Model of an ion on its second red and first blue sidebands with a Stark term: which of two sectors lies lower

A doublet (σz = ±1, σ₊ = σ₋† = |↑⟩⟨↓|) couples to an untruncated oscillator a. In units of a's quantum,
H = a†a + 0.1σz + 0.25σz a†a + 0.3(a²σ₊ + a†²σ₋) + (a†σ₊ + aσ₋).
E₁ is the lowest energy among the states that H connects to |0,↓⟩ (no quanta), and E₂ the same for |1,↓⟩. Enclose E₂ − E₁.

Bounds are rounded outwards (lower ones down, upper ones up), and pivots are rounded down. Gaps come from the printed numbers.

First sector. a²σ₊ annihilates |0,↓⟩, and a†σ₊ and a†²σ₋ alternately generate |0,↓⟩, |1,↑⟩, |3,↓⟩, |4,↑⟩, |6,↓⟩, …. In this chain d(n) = ⟨n|H|n⟩ and β(n) = ⟨n−1|H|n⟩², counting sites from 0.
|3j,↓⟩: d(2j) = 3j − 0.1 − 0.25(3j) = 2.25j − 0.1, β(2j) = 0.09(3j)(3j−1).
|3j+1,↑⟩: d(2j+1) = (3j+1) + 0.1 + 0.25(3j+1) = 3.75j + 1.35, β(2j+1) = 3j+1.
Thus d = −0.1, 1.35, 2.15, 5.1, 4.4, 8.85, 6.65, 12.6, … and β = 0, 1, 0.54, 4, 2.7, 7, 6.48, 10, ….

Second sector. a²σ₊ annihilates |1,↓⟩, and a†σ₊ and a†²σ₋ alternately generate |1,↓⟩, |2,↑⟩, |4,↓⟩, |5,↑⟩, |7,↓⟩, ….
|3j+1,↓⟩: d(2j) = (3j+1) − 0.1 − 0.25(3j+1) = 2.25j + 0.65, β(2j) = 0.09(3j+1)(3j).
|3j+2,↑⟩: d(2j+1) = (3j+2) + 0.1 + 0.25(3j+2) = 3.75j + 2.6, β(2j+1) = 3j+2.
Thus d = 0.65, 2.6, 2.9, 6.35, 5.15, 10.1, 7.4, 13.85, … and β = 0, 2, 1.08, 5, 3.78, 8, 8.1, 11, ….

In the first sector, ψ = (50, −28, 10, −3) has Σψ² = 3393 and Σdψ² = −250 + 1058.4 + 215 + 45.9 = 1069.3, and the links subtract 2(1400√1 + 280√0.54 + 30√4) ≥ 3331.5, so ⟨H⟩ ≤ (1069.3 − 3331.5)/3393 ≤ −0.666. For any weight q > 0, a link can lower the energy by at most qψ(n)² + (β/q)ψ(n−1)², by a completed square. So H ≥ diag R, with R(n) = d(n) − q(n) − β(n+1)/q(n+1) and q(0) = 0. In the second sector, q(2j) = 0.6(3j+1) and q(2j+1) = 3j+2 give, for n ≥ 1,
R(2j) = 2.25j + 0.65 − 0.6(3j+1) − 1 = 0.45j − 0.95,
R(2j+1) = 3.75j + 2.6 − (3j+2) − 0.15(3j+3) = 0.3j + 0.15.
Beyond site 3, R(n) ≥ R(4) = −0.05 ≥ x = −0.211, so there the pivots of H − x, eliminated inwards by p(n) = d(n) − x − β(n+1)/p(n+1), are at least q(n). From q(4) = 4.2, rounding down:
p(3): 6.561 − 3.78/4.2 → 5.661
p(2): 3.111 − 5/5.661 → 2.227
p(1): 2.811 − 1.08/2.227 → 2.326
p(0): 0.861 − 2/2.326 → 0.001
All are positive, so E₂ ≥ −0.211 > −0.666 ≥ E₁.

Conversely, for E₂, ψ = (20, −12, 5, −2) has Σψ² = 573 and Σdψ² = 260 + 374.4 + 72.5 + 25.4 = 732.3, and the links subtract 2(240√2 + 60√1.08 + 10√5) ≥ 848.25, so ⟨H⟩ ≤ (732.3 − 848.25)/573 ≤ −0.202. For E₁, q(2j) = 0.625(3j) and q(2j+1) = 3j+1 give
R(2j) = 2.25j − 0.1 − 0.625(3j) − 1 = 0.375j − 1.1,
R(2j+1) = 3.75j + 1.35 − (3j+1) − 0.144(3j+2) = 0.318j + 0.062.
Beyond site 3, R(n) ≥ R(4) = −0.35 ≥ x = −0.672, and from q(4) = 3.75:
p(3): 5.772 − 2.7/3.75 → 5.052
p(2): 2.822 − 4/5.052 → 2.03
p(1): 2.022 − 0.54/2.03 → 1.755
p(0): 0.572 − 1/1.755 → 0.002
Hence 0.455 ≤ E₂ − E₁ ≤ −0.202 + 0.672 = 0.47.

With more digits, and the two gaps' sum relative to the splitting of about 0.460:
last site kept | E₁ | E₂ | both gaps/splitting | decided | time
1 | [−0.73, −0.61] | [−0.50, −0.09] | 1.2 | yes | 6 ms
2 | [−0.678, −0.652] | [−0.217, −0.175] | 0.15 | yes | 6 ms
3 | [−0.6702, −0.6672] | [−0.2102, −0.2038] | 0.020 | yes | 6 ms
4 | [−0.66989, −0.66929] | [−0.2099, −0.2085] | 0.0043 | yes | 6 ms
6 | [−0.6697580, −0.6697486] | [−0.209683, −0.209658] | 7.5e-5 | yes | 8 ms
So 0.460065 ≤ E₂ − E₁ ≤ 0.460100 from the last row, against 0.75 without the coupling. The last row's upper states have ⟨a†a⟩ ≈ 0.351 and ⟨σz⟩ ≈ −0.518, against ⟨a†a⟩ ≈ 1.46 and ⟨σz⟩ ≈ −0.478 (uncertified).

With the couplings scaled by λ:
λ | E₂ − E₁
0.25 | [0.729, 0.730]
0.5 | [0.669, 0.670]
0.75 | [0.578, 0.579]
1 | [0.460, 0.461]
1.25 | [0.318, 0.319]
1.5 | [0.160, 0.161]
2 | [−0.00162, −0.00161]
Both levels are continuous in λ, so they cross between λ = 1.5 and 2.